Is the CCSD density matrix that of any state? 6-fluorofulvene (C₆H₅F) with C6–H5 at 1.8 Å, (8e, 8o)

The model geometry is planar Cs, with these bond lengths in Å: C1–C2 1.34; C1–C5 1.46; C2–C3 1.46; C3–C4 1.34; C4–C5 1.46; C5–C6 1.33; C6–F 1.33; C1–H1 1.07; C2–H2 1.07; C3–H3 1.07; C4–H4 1.07; C6–H5 1.08. Angles: C5–C1–C2 108°, C3–C2–C1 109°, C6–C5–C1 125°, F–C6–C5 123°, H1–C1–C2 128°, H2–C2–C1 127°, H3–C3–C2 124°, H4–C4–C5 124°, H5–C6–C5 125°. Dihedral: F–C6–C5–C1 180°. From there C6–H5 is set to 1.8 Å, the pieces moving rigidly. H is the Coulomb Hamiltonian of 8 electrons in the 8 natural orbitals of a ¹A′ CASSCF/6-31G solution, with 21 inner orbitals (18 a′, 3 a″) kept full. This finite model is defined by its integrals in double precision, and its lower bounds say nothing about the continuum.

Orbitals (Cs labels; main atomic weights):
1 (a′): σ(C5–C6); C5 2p 36%, C6 2s 34%
2 (a′): σ(C6–F); F 2p 65%, C6 2p 26%
3 (a″): π(C5–C6); C6 2p 46%, C5 2p 46%
4 (a′): σ(C6–H5); H5 1s 48%, C6 2p 37%
5 (a′): σ*(C6–H5); H5 1s 51%, C6 2p 28%
6 (a″): π*(C5–C6); C6 2p 51%, C5 2p 38%
7 (a′): σ*(C6–F); C6 2p 41%, F 2p 22%, C6 2s 18%
8 (a′): σ*(C5–C6); C6 2p 34%, C5 2p 25%, C5 2s 23%

The determinant Φ with occupations |22220000⟩ lies at −329.2449 hartree. E is H's lowest singlet eigenvalue, in millihartree (mEh) from there, and −E will be called the correlation energy. Which positivity conditions do the CCSD moments break, and does that take the CCSD energy below E?

Energy bounds are rounded outwards (lower ones down, upper ones up), and the Hartree–Fock, MP2, CCSD and CCSD(T) energies towards E. The bounds' gaps, and the percentages that follow, come from the printed numbers.

⟨H⟩ is linear in the one- and two-electron density matrices (the moments), so its minimum under conditions that every state obeys is a lower bound, here certified in interval arithmetic. The minimizing moments are called the optimum. With annihilators a, occupations n = a†a and their total N, ⟨B†B⟩ ≥ 0 for any linear combination B of monomials aa (D), a†a† (Q) or a†a (G). For aaa (T1) or a†aa (T2), the three-electron terms cancel in ⟨B†B + BB†⟩ ≥ 0. The moments are spin-invariant, and obey the sum rules ⟨X(N − 8)⟩ = ⟨XS_z⟩ = 0 for X = 1 or a†a.

Full CI (924 ¹A′ functions) gives a state Ψ with the leading weights |22220000⟩ 0.873, |22202000⟩ 0.060, |22020200⟩ 0.028, |22111100⟩ 0.0074, |20220020⟩ 0.0071, |12120101⟩ 0.0054. Ψ proves E ≤ −140.724 and is numerically exact, so a lower bound's gap to that is its own slack. MP2, CCSD (iterated from the CISD amplitudes) and CCSD(T) are floating-point values for the same H, on the restricted Hartree–Fock solution that Φ relaxes to. Its HOMO–LUMO gap is 0.54 hartree. In mEh from Φ, it lies at −0.527, MP2 at −101.573, CCSD at −139.200 and CCSD(T) at −140.290.

The CCSD moments are symmetrized matrix elements between its left (Λ) and right states. They obey the sum rules and give its energy, but since the two states differ, squares need not be positive. Like the optima, they are uncertified. In this selection, n with no arrow counts both spins, and S is an orbital's spin.
rounded mean of | Ψ | CCSD | DQG+T1+T2 | DQG
n₁ | 1.982 | 1.983 | 1.981 | 1.974
n₂ | 1.974 | 1.975 | 1.974 | 1.970
n₃ | 1.918 | 1.920 | 1.917 | 1.902
n₄ | 1.860 | 1.863 | 1.859 | 1.854
n₅ | 0.141 | 0.138 | 0.142 | 0.152
n₆ | 0.082 | 0.081 | 0.083 | 0.095
n₇ | 0.025 | 0.025 | 0.026 | 0.031
n₈ | 0.017 | 0.016 | 0.017 | 0.023
a†₅↑a†₅↓a₄↓a₄↑ | −0.243 | −0.241 | −0.243 | −0.251
a†₆↑a†₆↓a₃↓a₃↑ | −0.171 | −0.170 | −0.171 | −0.180
a†₇↑a†₇↓a₂↓a₂↑ | −0.089 | −0.089 | −0.089 | −0.100
S₅·S₆ | −0.006 | −0.007 | −0.007 | −0.006
S₃·S₄ | −0.006 | −0.006 | −0.006 | −0.006

An eigenvalue is the least value of a condition's mean square over B with coefficients of norm 1. For the CCSD moments:
condition | eigenvalue | its operator B
D | −0.00039 | 0.66 a₆↓a₅↑ − 0.66 a₆↑a₅↓ − 0.20 a₈↓a₆↑ + 0.20 a₈↑a₆↓ − 0.14 a₇↓a₆↑ + …
Q | −0.00043 | 0.69 a†₃↑a†₄↓ − 0.69 a†₃↓a†₄↑ − 0.14 a†₁↑a†₃↓ + 0.14 a†₁↓a†₃↑ + …
G | −0.00058 | 0.52 a†₃↑a₆↑ − 0.52 a†₃↓a₆↓ − 0.44 a†₄↑a₅↑ + 0.44 a†₄↓a₅↓ + …
T1 | above −10⁻⁵ | –
T2 | −0.00064 | 0.48 n₅↑a₄↑ + 0.47 n₅↓a₄↑ − 0.40 n₄↓a₄↑ − 0.34 a†₄↓a₅↓a₅↑ + 0.16 a†₆↓a₅↓a₃↑ + …

CCSD violates D, for example on orbitals 5 [σ*(C6–H5)], 6 [π*(C5–C6)] and 8 [σ*(C5–C6)]. Take B₁ = a₈↑a₆↑ and B₂ = a₆↑a₅↑.
rounded mean of | Ψ | CCSD
B₁†B₁ = n₆↑n₈↑ | 0.001384 | 0.000913
B₂†B₂ = n₅↑n₆↑ | 0.002870 | 0.000024
B₁†B₂ = −n₆↑a†₈↑a₅↑ | −0.000143 | −0.000188
In the last column the cross term's size exceeds the Cauchy–Schwarz limit √(0.000913×0.000024) = 0.000148. For B = B₁ + 4B₂, ⟨B†B⟩ = 0.000913 + 16×0.000024 − 8×0.000188 = −0.000207, against 0.046160 in Ψ.

CCSD violates Q, for example on orbitals 1 [σ(C5–C6)], 3 [π(C5–C6)] and 6 [π*(C5–C6)]. Take B₁ = a†₆↑a†₆↓, B₂ = a†₃↑a†₃↓ and B₃ = a†₁↑a†₁↓.
rounded mean of | Ψ | CCSD
B₁†B₁ = (1−n₆↑)(1−n₆↓) = 1 − n₆↑ − n₆↓ + n₆↑n₆↓ | 0.94955 | 0.95012
B₂†B₂ = (1−n₃↑)(1−n₃↓) = 1 − n₃↑ − n₃↓ + n₃↑n₃↓ | 0.03144 | 0.03067
B₃†B₃ = (1−n₁↑)(1−n₁↓) = 1 − n₁↑ − n₁↓ + n₁↑n₁↓ | 0.00321 | 0.00302
B₁†B₂ = a₆↓a₆↑a†₃↑a†₃↓ = a†₃↑a†₃↓a₆↓a₆↑ | −0.17086 | −0.17023
B₁†B₃ = a₆↓a₆↑a†₁↑a†₁↓ = a†₁↑a†₁↓a₆↓a₆↑ | −0.01603 | −0.01573
B₂†B₃ = a₃↓a₃↑a†₁↑a†₁↓ = a†₁↑a†₁↓a₃↓a₃↑ | 0.00369 | 0.00370
For B = 3B₁ + 17B₂ − 5B₃, the last column gives ⟨B†B⟩ = 9×0.95012 + 289×0.03067 + 25×0.00302 − 102×0.17023 + 30×0.01573 − 170×0.00370 = −0.03035, against 0.13824 in Ψ.

CCSD violates G, for example on orbitals 3 [π(C5–C6)], 4 [σ(C6–H5)], 5 [σ*(C6–H5)], 6 [π*(C5–C6)] and 7 [σ*(C6–F)]. Take B₁ = a†₆↓a₄↓, B₂ = a†₃↑a₅↑ and B₃ = a†₃↑a₇↑.
rounded mean of | Ψ | CCSD
B₁†B₁ = n₄↓(1−n₆↓) = n₄↓ − n₄↓n₆↓ | 0.894157 | 0.893779
B₂†B₂ = (1−n₃↑)n₅↑ = n₅↑ − n₃↑n₅↑ | 0.005141 | 0.002577
B₃†B₃ = (1−n₃↑)n₇↑ = n₇↑ − n₃↑n₇↑ | 0.001002 | 0.000483
B₁†B₂ = a†₄↓a₆↓a†₃↑a₅↑ = a†₃↑a†₄↓a₆↓a₅↑ | −0.043364 | −0.045396
B₁†B₃ = a†₄↓a₆↓a†₃↑a₇↑ = −a†₃↑a†₄↓a₇↑a₆↓ | −0.000450 | −0.000047
B₂†B₃ = (1 − n₃↑)a†₅↑a₇↑ | 0.000373 | 0.000405
For B = B₁ + 18B₂ − 14B₃, the last column gives ⟨B†B⟩ = 0.893779 + 324×0.002577 + 196×0.000483 − 36×0.045396 + 28×0.000047 − 504×0.000405 = −0.013665, against 1.019737 in Ψ.

The lower bounds L are:
conditions | L | gap over −E | seconds
DQ | −571.442 | 306% | 0.2
DQG | −160.998 | 14% | 0.3
DQG+T1 | −146.341 | 4.0% | 0.6
DQG+T1+T2 | −141.372 | 0.46% | 4.5
Each comes with an identity ⟨H⟩ − L = a sum of squares, which holds for any moments that obey the sum rules. Split by condition, the certificates found give, in mEh:
certificate | moments | D | Q | G | T1 | T2 | rounding | ⟨H⟩ − L
DQ | Ψ | 214.186 | 216.530 | – | – | – | 0.002 | 430.718
DQ | CCSD | 214.929 | 217.312 | – | – | – | 0.001 | 432.242
DQG | Ψ | 2.859 | 2.911 | 14.502 | – | – | 0.002 | 20.274
DQG | CCSD | 2.723 | 2.815 | 16.259 | – | – | 0.001 | 21.798
DQG+T1 | Ψ | 0.189 | 0.195 | 1.934 | 3.297 | – | 0.002 | 5.617
DQG+T1 | CCSD | 0.083 | 0.087 | 3.531 | 3.440 | – | 0.000 | 7.141
DQG+T1+T2 | Ψ | 0.009 | 0.022 | 0.229 | 0.000 | 0.386 | 0.002 | 0.648
DQG+T1+T2 | CCSD | 0.018 | 0.029 | 0.798 | 0.000 | 1.326 | 0.001 | 2.172

CCSD is at least 1.524 mEh above E (about 1.1% of −E), although no state has its moments. CCSD(T) is at least 0.434 mEh above E (about 0.31% of −E). MP2 is at least 39.151 mEh above E (about 28% of −E).